Free energy of the Ising antiferromagnet on a two-dimensional net with coordination 2, 4 and 5

The infinite net has sites A, B, C and D in each cell (x,y). The bonds are A–B, A–C(−1,0), B–C, B–C(−1,0), B–D, B–D(0,−1), C–D, C–D(0,−1) and their translates, where a bare letter means cell 0. Each site has a spin + or −, and δᵢⱼ is 1 for equal spins and 0 otherwise. The Boltzmann weight has a factor (1/2)^δᵢⱼ for each bond. Up to a shift of the energy's zero, that is H = −ΣJσᵢσⱼ with βJ = −0.347. Z sums these weights on a box of N sites with free boundaries. Bound p = lim (ln Z)/N, which is −βf per site.

Bounds are rounded outwards (lower ones down, upper ones up). Gaps and percentages come from the printed numbers.

The best product state found is uniform. By Gibbs–Bogoliubov, p is at least any state's entropy plus its mean log weight, here ln 2 + ln(1/2), so p ≥ −0.0001.

Order the sites by y, then x, then letter, and write the weight as a product of one factor W per site, which depends on that site and on a few earlier ones, its shield. Summing over the last site turns its W into a number R(shield), and so on backwards, so each site multiplies Z by between min R and max R. Moving a positive factor from some sites in one W to their translates in another leaves p unchanged, and can make R more even. Each site is numbered 0, and its shield 1, 2, … is the first k of its list, but always includes those before the semicolon, with which it interacts.
A: C(−1,0); D(0,−1), D(1,−1), D(−1,0), D(2,−1), D(−2,0), D(3,−1), D(−3,0), D(4,−1), D(−4,0)
B: A, C(−1,0), D(0,−1); D(1,−1), D(−1,0), D(2,−1), D(−2,0), D(3,−1), D(−3,0), D(4,−1)
C: B, D(0,−1); D(1,−1), D(2,−1), D(−1,0), D(3,−1), D(−2,0), D(4,−1), D(−3,0), D(5,−1)
D: C, B; D(−1,0), D(1,−1), D(−2,0), D(2,−1), D(−3,0), D(3,−1), D(−4,0), D(4,−1)
Shield states are listed up to reversing all spins.

With nothing moved, only the sites that interact with site 0 matter.
A: W = (1/2)^δ₀₁, and R = 1/2 + 1 = 3/2 always.
B: W = (1/2)^(δ₀₁ + δ₀₂ + δ₀₃), so R(+++) = 1/8 + 1 = 9/8, R(++−) = R(+−+) = R(+−−) = 1/4 + 1/2 = 3/4.
C: W = (1/2)^(δ₀₁ + δ₀₂), so R(++) = 1/4 + 1 = 5/4, R(+−) = 2×1/2 = 1.
D: W = (1/2)^(δ₀₁ + δ₀₂), so R(++) = 1/4 + 1 = 5/4, R(+−) = 2×1/2 = 1.
Hence 3/2 × 3/4 × 1 × 1 ≤ e^(4p) ≤ 3/2 × 9/8 × 5/4 × 5/4, and 0.029 ≤ p ≤ 0.243.

At k = 1, move factors from 1,2 of B to 0,1 of A; 1,2 of C to 0,3 of B and 1,2 of D to 0,1 of C.
A: W = (1/2)^δ₀₁ · (6/5)^δ₀₁, and R = 3/5 + 1 = 8/5 always.
B: W = (1/2)^(δ₀₁ + δ₀₂ + δ₀₃) · (5/6)^(−δ₀₃ + δ₁₂), so R(+++) = 1/8 + 5/6 = 23/24, R(++−) = 5/24 + 1/2 = 17/24, R(+−+) = R(+−−) = 3/10 + 1/2 = 4/5.
C: W = (1/2)^(δ₀₁ + δ₀₂) · (5/6)^δ₁₂ · (5/4)^δ₀₁, so R(++) = 25/96 + 5/6 = 35/32, R(+−) = 5/8 + 1/2 = 9/8.
D: W = (1/2)^(δ₀₁ + δ₀₂) · (4/5)^δ₁₂, and R = 1/5 + 4/5 = 1 always.
Hence 8/5 × 17/24 × 35/32 × 1 ≤ e^(4p) ≤ 8/5 × 23/24 × 9/8 × 1, and 0.053 ≤ p ≤ 0.137.

At k = 2, move factors from 1,2 of B to 0,1 of A; 1,3 of B to 0,2 of A; 1,2 of C to 0,3 of B; 1,2 of D to 0,1 of C and 2,3 of B to 1,2 of A.
A: W = (1/2)^δ₀₁ · (16/13)^δ₀₁ · (7/6)^δ₀₂ · (13/12)^δ₁₂, so R(++) = 7/9 + 13/12 = 67/36, R(+−) = 8/13 + 7/6 = 139/78.
B: W = (1/2)^(δ₀₁ + δ₀₂ + δ₀₃) · (13/16)^δ₁₂ · (6/7)^(−δ₀₃ + δ₁₃) · (12/13)^δ₂₃, so R(+++) = 3/32 + 9/14 = 165/224, R(++−) = 13/64 + 91/192 = 65/96, R(+−+) = 1/4 + 3/7 = 19/28, R(+−−) = 6/13 + 7/26 = 19/26.
C: W = (1/2)^(δ₀₁ + δ₀₂) · (6/7)^δ₁₂ · (5/4)^δ₀₁, and R = 15/56 + 6/7 = 9/8 always.
D: W = (1/2)^(δ₀₁ + δ₀₂) · (4/5)^δ₁₂, and R = 1/5 + 4/5 = 1 always.
Hence 139/78 × 65/96 × 9/8 × 1 ≤ e^(4p) ≤ 67/36 × 165/224 × 9/8 × 1, and 0.076 ≤ p ≤ 0.109.

At k = 3, move factors from 1,2 of A to 0,3 of C; 1,2 of B to 0,1 of A; 1,3 of B to 0,2 of A; 2,3 of B to 0,3 of C; 1,2 of C to 0,3 of B; 2,3 of C to 3,0 of D and 1,2 of D to 0,1 of C.
A: W = (1/2)^δ₀₁ · (27/26)^δ₁₂ · (21/17)^δ₀₁ · (27/23)^δ₀₂, so R(+++) = R(++−) = 0.753 + 1.038 = 1.791, R(+−+) = R(+−−) = 0.618 + 1.174 = 1.792.
B: W = (1/2)^(δ₀₁ + δ₀₂ + δ₀₃) · (17/21)^δ₁₂ · (23/27)^(δ₁₃ + δ₂₃) · (36/31)^δ₀₃, so R(+++) = 0.0853 + 0.5874 = 0.6727, R(++−) = 0.2024 + 0.4700 = 0.6724, R(+−+) = R(+−−) = 0.2473 + 0.4259 = 0.6732.
C: W = (1/2)^(δ₀₁ + δ₀₂) · (26/27)^δ₀₃ · (27/23)^δ₀₃ · (31/36)^δ₁₂ · (26/25)^δ₂₃ · (43/34)^δ₀₁, so R(+++) = 0.320 + 0.896 = 1.216, R(++−) = 0.2723 + 0.9734 ≈ 1.246, R(+−+) = 0.715 + 0.500 = 1.215, R(+−−) = 0.6576 + 0.5878 ≈ 1.245.
D: W = (1/2)^(δ₀₁ + δ₀₂) · (25/26)^δ₀₃ · (34/43)^δ₁₂, so R(+++) = R(+−+) = R(+−−) = 0.1901 + 0.7907 = 0.9808, R(++−) = 0.1977 + 0.7603 = 0.9580.
Hence, rounding outwards, 1.791 × 0.6724 × 1.214 × 0.9579 ≤ e^(4p) ≤ 1.792 × 0.6733 × 1.246 × 0.9808, and 0.084 ≤ p ≤ 0.098.

Next, arbitrary moved factors are optimized for each side separately, the lower one by a local search. The upper bound is then the Markov entropy decomposition, which replaces the entropy per site by that of a site given its shield. Gaps are relative to Δ = p, the gain over uniformly random states, which is 0.0925 at the midpoint of the best bounds.
k | shield states | p ≥ | p ≤ | gap/Δ | time
1 | 9 | 0.076 | 0.108 | 35% | 0.07 s
2 | 10 | 0.076 | 0.108 | 35% | 0.07 s
3 | 16 | 0.0894 | 0.0951 | 6.2% | 0.07 s
4 | 32 | 0.0911 | 0.0937 | 2.8% | 0.09 s
6 | 128 | 0.092434 | 0.092535 | 0.11% | 0.2 s
8 | 512 | 0.0924821 | 0.0924869 | 0.0052% | 0.5 s
10 | 2,048 | 0.09248440 | 0.09248464 | 0.00026% | 7 s

The Bethe approximation, 0.1178, lies 27% of Δ above the best upper bound. At k = 8, the upper bound is 0.243 with nothing moved, no better with one-site factors, 0.092600 with pairs, no better with triples and 0.0924869 with four-site factors, as with all factors.

The local distribution that attains the k = 10 upper bound has, uncertified, ⟨δᵢⱼ⟩ = 0.383, against 0.500 in the product state. With the weight (1/2)^(δᵢⱼ) changed to w^(δᵢⱼ), the bounds on p are these.
w | product state ≥ | k = 8 ≥ | k = 8 ≤
1/5 | −0.612 | −0.53962 | −0.53918
1/3 | −0.316 | −0.202598 | −0.202568
2/5 | −0.192 | −0.073494 | −0.073479
1/2 | −0.001 | 0.0924821 | 0.0924869
3/5 | 0.182 | 0.2360074 | 0.2360085
2/3 | 0.287 | 0.32287502 | 0.32287530
4/5 | 0.470 | 0.48143461 | 0.48143463